The best order of 7 unequal ions in a linear harmonic trap

7 classical particles move on the x axis: 2 of kind A (charge q = 1, trap energy 0.5x² + 0.1x), 4 of kind B (charge q = 1, trap energy 0.5x² − 0.2x) and 1 of kind C (charge q = 2, trap energy x²). A pair at distance r adds qq′/r. Find the order in the ground state, and enclose its energy E₀.

Bounds, including the cost of other orders, are rounded outwards (lower ones down, upper ones up), and the closest rival's energy down and its slack up. Percentages come from the printed bounds.

In a fixed order each pair energy is convex in x′ − x, so it lies above its tangent at trial positions, a constant force qq′/r². The particles then decouple. With G the net force on one from the others and the linear term, minimizing kx²/2 − Gx, where k = q, gives E ≥ E_trial − Σ (kx − G)²/(2k) for that whole order. Take AACBBBB at −2.38, −1.52, −0.56, 0.33, 1.01, 1.73, 2.56. For each later particle, a row gives the distance, the pair energy and the force on that particle.
A₁ | 0.86, 1.16279, 1.3521 | 1.82, 1.0989, 0.6038 | 2.71, 0.369, 0.1362 | 3.39, 0.29499, 0.087 | 4.11, 0.24331, 0.0592 | 4.94, 0.20243, 0.041
A₂ | 0.96, 2.08333, 2.1701 | 1.85, 0.54054, 0.2922 | 2.53, 0.39526, 0.1562 | 3.25, 0.30769, 0.0947 | 4.08, 0.2451, 0.0601
C₃ | 0.89, 2.24719, 2.5249 | 1.57, 1.27389, 0.8114 | 2.29, 0.87336, 0.3814 | 3.12, 0.64103, 0.2055
B₄ | 0.68, 1.47059, 2.1626 | 1.4, 0.71429, 0.5102 | 2.23, 0.44843, 0.2011
B₅ | 0.72, 1.38889, 1.929 | 1.55, 0.64516, 0.4162
B₆ | 0.83, 1.20482, 1.4516
particle | G | kx | slack
A₁ | −2.3793 | −2.38 | 2.5×10⁻⁷
A₂ | −1.5212 | −1.52 | 7.2×10⁻⁷
C₃ | −1.1493 | −1.12 | 0.00021
B₄ | 0.2794 | 0.33 | 0.0013
B₅ | 1.072 | 1.01 | 0.0019
B₆ | 1.7229 | 1.73 | 2.5×10⁻⁵
B₇ | 2.5755 | 2.56 | 0.00012
The rows' pair energies sum to 3.37142 + 3.57192 + 5.03547 + 2.63331 + 2.03405 + 1.20482, and the trap adds 8.12275. The minimum for AACBBBB is therefore in [25.9701, 25.9738].

trial for AACBBBB | lower | upper | gap/E₀
equal spacing 0.8 from −2.2, matched to the equilibrium | 23.9 | 26.3 | 9.2%
equilibrium rounded to 0.1 | 25.71 | 26.00 | 1.1%
equilibrium rounded to 0.01 | 25.9701 | 25.9738 | 0.014%
equilibrium rounded to 0.001 | 25.973416 | 25.973449 | 0.00013%

The closest rival, AABCBBB, taken at −2.4, −1.55, −0.8, 0.07, 0.97, 1.7, 2.54, has the unbalanced forces 0.009, −0.018, −0.043, 0.043, −0.018, 0.026, 0.001, so it can't go below its energy less its slack, 26.161 − 0.003 = 26.158. Certifying all 105 orders at their equilibria, in interval arithmetic, took 0.2 s. The table has the lowest 14 and the highest two.
rank | order | spacings | E, at least
1 | AACBBBB | 0.86, 0.96, 0.89, 0.69, 0.72, 0.83 | 25.973444
2 | AABCBBB | 0.85, 0.75, 0.88, 0.90, 0.73, 0.84 | 26.160
3 | ACABBBB | 1.10, 0.89, 0.69, 0.68, 0.71, 0.83 | 26.233
4 | ABACBBB | 0.86, 0.71, 0.89, 0.90, 0.73, 0.84 | 26.379
5 | ACBABBB | 1.10, 0.90, 0.66, 0.68, 0.72, 0.83 | 26.434
6 | AABBCBB | 0.84, 0.74, 0.68, 0.85, 0.95, 0.86 | 26.448
7 | ABCABBB | 0.87, 0.92, 0.86, 0.70, 0.72, 0.83 | 26.518
8 | BAACBBB | 0.80, 0.72, 0.89, 0.90, 0.73, 0.84 | 26.627
9 | ACBBABB | 1.11, 0.90, 0.66, 0.65, 0.72, 0.83 | 26.634
10 | ABABCBB | 0.85, 0.70, 0.69, 0.85, 0.96, 0.86 | 26.663
11 | CAABBBB | 0.94, 0.68, 0.67, 0.67, 0.71, 0.83 | 26.664
12 | ABCBABB | 0.88, 0.92, 0.87, 0.67, 0.73, 0.84 | 26.722
13 | BACABBB | 0.81, 0.93, 0.86, 0.70, 0.72, 0.84 | 26.770
14 | ACBBBAB | 1.11, 0.90, 0.66, 0.66, 0.69, 0.84 | 26.846
104 | BBBBACA | 0.81, 0.69, 0.64, 0.63, 0.86, 1.05 | 28.88
105 | BBBBAAC | 0.81, 0.69, 0.64, 0.62, 0.65, 0.93 | 29.07
The first equilibrium's energy is at most 25.973445. So 25.973444 ≤ E₀ ≤ 25.973445, and the ground state is AACBBBB. Any other order costs at least 0.18 more, about 0.69% of E₀.